The mixture A₅B₄ in a one-dimensional trap, with Gaussian forces

Five bosons A of mass 2 and four bosons B of mass 1 move in ℝ, each with p²/2m + ½mx² (ħ = ω = 1). A pair at distance r has V = 0.4 exp(−r²/2.25) for AA, V = 0.2 exp(−r²/2.25) for AB and V = −0.2 exp(−r²/2.25) for BB. E is the ground-state energy.

Bounds, including those on the pairs' levels, are rounded outwards (lower ones down, upper ones up). The gap and percentages come from the printed numbers.

The total mass is 10 + 4 = 14. Post's identity makes H − 1/2 a sum of pair terms ½wp² + ½kr² + V, with k = mm′/14 and w = (m + m′)²/(14mm′). Bazley's projection certifies their levels.
pair | number | k | w | √(wk) | first order | level ≥
AA | 10 | 2/7 | 2/7 | 0.2857 | 0.1429 + 0.3328 | 0.4633
AB | 20 | 1/7 | 9/28 | 0.21429 | 0.1071 + 0.1549 | 0.2564
BB | 6 | 1/14 | 2/7 | 0.14286 | 0.0714 − 0.1455 | −0.0814
So E ≥ 0.5 + 10 × 0.4633 + 20 × 0.2564 − 6 × 0.0814 = 9.7726.

The internal kinetic energy of A₅ and B₄ can be reshared, since any normalized mix of pᵢ − P/N, pⱼ − P′/N′ and two species' relative momentum is conjugate to r, with P and P′ their total momenta. A share s from N bosons of total mass M gives like pairs w = 4s/M, and n unlike pairs √w = Σ√(s(N − 1)²/Mn) + √((M + M′)²/14MM′n). A gives 0.68 (was 5/7) to AA and 0.32 (was 2/7) to AB; B gives 0.39 (was 5/7) to AB and 0.61 (was 2/7) to BB (0.32 s to optimize).
pair | w, rounded down | √(wk) | first order | level ≥
AA | 0.68 × 2/5 ≥ 0.27200 | 0.2788 | 0.1394 + 0.3341 | 0.4611
AB | [√(0.32 × 2/25) + √(0.39 × 9/80) + √(7/400)]² ≥ 0.25175 | 0.1896 | 0.0948 + 0.1586 | 0.2475
BB | 0.61 × 1 ≥ 0.61000 | 0.2087 | 0.1044 − 0.1319 | −0.0342
Now E ≥ 0.5 + 10 × 0.4611 + 20 × 0.2475 − 6 × 0.0342 = 9.8558.

From above take exp(−½Σar²), with a = 0.19 for AA, 0.1 for AB and 0.11 for BB. A pair has ⟨r²⟩ = (1/2)R and ⟨exp(−r²/2.25)⟩ = (1 + R/2.25)^(−1/2), where R is its resistance in a network of conductances a. Modes within A have stiffness 5 × 0.19 + 4 × 0.1 = 1.35 and within B have stiffness 5 × 0.1 + 4 × 0.11 = 0.94. Energies are rounded up.
pair | R | (1/4)a(1/m + 1/m′) | (1/4)kR | ⟨V⟩ | all such pairs
AA | 2/1.35 ≈ 1.481481 | 0.047500 | 0.105821 | 0.310607 | 4.639280
AB | (4/5)/1.35 + (3/4)/0.94 + 1/2.000 ≈ 1.89046 | 0.037500 | 0.067517 | 0.147434 | 5.049020
BB | 2/0.94 ≈ 2.12766 | 0.055000 | 0.037994 | −0.143383 | −0.302334
With the centre of mass, E ≤ 9.8860.

So 9.8558 ≤ E ≤ 9.8860. The gap 0.0302 is 0.44% of the trial state's Σ|⟨V⟩| = 6.92, and resharing closed 73% of Post's. Gaussians of the unrounded widths overshoot the reshared levels by totals of 0.0123 for AA, 0.0149 for AB and 0.0029 for BB, leaving 0.0001 for the trial state's extra kinetic energy and rounding. Repulsion wins, as E is above the free 4.5.

Changing only AB gives:
V for AB | A's share to AB | Post | reshared | upper
−0.2 exp(−r²/2.25) | 0.66 | 3.606 | 3.715 | 3.735
0.1 exp(−r²/2.25) | 0.42 | 8.310 | 8.373 | 8.393
0.4 exp(−r²/2.25) | 0.2 | 12.438 | 12.581 | 12.753